Entropy of a four-state model with exclusions up to second neighbours on the square lattice

Each site of the infinite square lattice is in one of the states a, b, c, d. Horizontal, vertical and diagonal neighbours may not form the pairs ad, bb or cc, in either order. All allowed configurations have weight 1. Bound κ = lim Z^(1/N), where Z sums these weights on a rectangle of N sites with free boundaries. The entropy per site is ln κ.

Bounds are rounded outwards (lower ones down, upper ones up). Gaps and percentages come from the printed numbers.

Let λₙ and μₙ be the growth factors of Z per row on an open strip and on a cylinder, with rows of n sites. Building Z column by column instead uses a matrix S that is symmetric, because the weights are mirror symmetric. Rayleigh's principle for S, with half of a strip as trial vector, gives κ^(n−m) ≥ λₙ/λₘ for odd m < n, and tr Sⁿ gives κⁿ ≤ μₙ for even n (Calkin–Wilf).

Each growth factor is the top eigenvalue of a transfer matrix T. Rows equivalent under spatial symmetry, exchanging b with c or exchanging a with d form one class, as do those joined by a slash, which continue alike. Entry (i, j) sums the weights of all rows of class j that can follow one of class i. Rows that are forbidden, or that nothing can follow, are left out.

Strip of 1, on a, b: T = [1 2; 2 1], so λ₁ = 3.
Strip of 2, on aa, ab, bc: T = [1 4 2; 1 2 0; 2 0 0], so λ₂ = 4. Closing it changes nothing, so μ₂ = λ₂.
Strip of 3, on aaa, aab, aba/bab, abc, abd, bac, bcb: T = [1 4 4 4 0 2 2; 1 3 2 1 0 1 0; 1 2 2 0 0 0 0; 1 1 0 0 0 0 0; 0 0 0 0 1 0 0; 1 2 0 0 0 1 0; 2 0 0 0 0 0 0] has the characteristic factor x⁶ − 7x⁵ − 8x⁴ + 55x³ − 37x² − 18x + 8, so λ₃ ≈ 7.1508.
Cylinder of 3, on aaa, aab, abc: T = [1 6 6; 1 3 0; 1 0 0] has the characteristic factor x³ − 4x² − 9x + 18, so μ₃ ≈ 5.0746.
Strip of 4, on aaaa, aaab, aaba, aabc, aabd, abab/baab, abac, abca, abcb/bacb, abdb, abdc, baac, babc, bcbc: T = [1 4 4 4 0 6 4 2 8 0 0 2 4 2; 1 3 3 2 0 3 2 1 2 0 0 1 1 0; 1 3 2 1 0 3 1 0 0 0 0 1 1 0; 1 2 1 1 0 0 0 0 0 0 0 0 0 0; 0 0 0 0 1 0 0 0 0 1 1 0 0 0; 1 2 2 0 0 3 0 0 0 0 0 0 0 0; 1 2 1 0 0 0 1 0 0 0 0 1 0 0; 1 2 0 0 0 0 0 0 0 0 0 1 0 0; 1 1 0 0 0 0 0 0 0 0 0 0 0 0; 0 0 0 0 1 0 0 0 0 1 0 0 0 0; 0 0 0 0 1 0 0 0 0 0 1 0 0 0; 1 2 2 0 0 0 2 1 0 0 0 1 0 0; 1 1 1 0 0 0 0 0 0 0 0 0 0 0; 2 0 0 0 0 0 0 0 0 0 0 0 0 0], so λ₄ ≈ 12.247.
Cylinder of 4, on aaaa, aaab, aabc, abab, abac, abcb, abdb, abdc, bcbc: T = [1 8 8 4 4 8 0 0 2; 1 5 2 2 1 1 0 0 0; 1 2 1 0 0 0 0 0 0; 1 4 0 2 0 0 0 0 0; 1 2 0 0 1 0 0 0 0; 1 1 0 0 0 0 0 0 0; 0 0 0 0 0 0 1 0 0; 0 0 0 0 0 0 0 1 0; 2 0 0 0 0 0 0 0 0] has the characteristic factor x⁶ − 9x⁵ − 26x⁴ + 143x³ − 67x² − 62x + 8, so μ₄ ≈ 10.243.

Each eigenvalue lies between a Rayleigh quotient and the largest ratio (Tv)ᵢ/vᵢ of a positive vector (Collatz–Wielandt), and what follows uses those enclosures unrounded, or the exact values. The table takes the best m, and gives the least gap so far in ln κ over the entropy, Δ ≈ 0.571 per site. The time at n = 5 includes finding μ₅.
n | m | κ ≥ | κ ≤ | gap/Δ | time
2 | 1 | 1.3333 | 2.0000 | 71% | <0.01 s
3 | 1 | 1.5438 | – | 45% | <0.01 s
4 | 3 | 1.7126 | 1.7890 | 7.6% | <0.01 s
5 | 3 | 1.7485 | – | 4.0% | 0.02 s
6 | 5 | 1.7603 | 1.7724 | 1.2% | 0.06 s
7 | 5 | 1.7667 | – | 0.56% | 0.05 s
8 | 7 | 1.76795 | 1.77014 | 0.22% | 2 s
9 | 7 | 1.76916 | – | 0.097% | 2 s

Parity matters here: λ₃/λ₂ = 1.788 exceeds κ and μ₃^(1/3) = 1.718 is below κ. The trial vector may also weight the states a, b, c, d along each side of the strip: (2, 1, 1, 0) lifts √(λ₃/λ₁) from 1.5438 to 1.7676, and (2, 1, 1, 0) lifts √(λ₅/λ₃) from 1.74855 to 1.76961.

Altogether 1.76961 ≤ κ ≤ 1.77014, so 0.57075 ≤ ln κ ≤ 0.57106. Averaging each interaction independently, like Pauling, gives κ ≈ 4 × (3/4)² × 9/16 = 1.2656, whose logarithm lies 59% of Δ below the lower bound.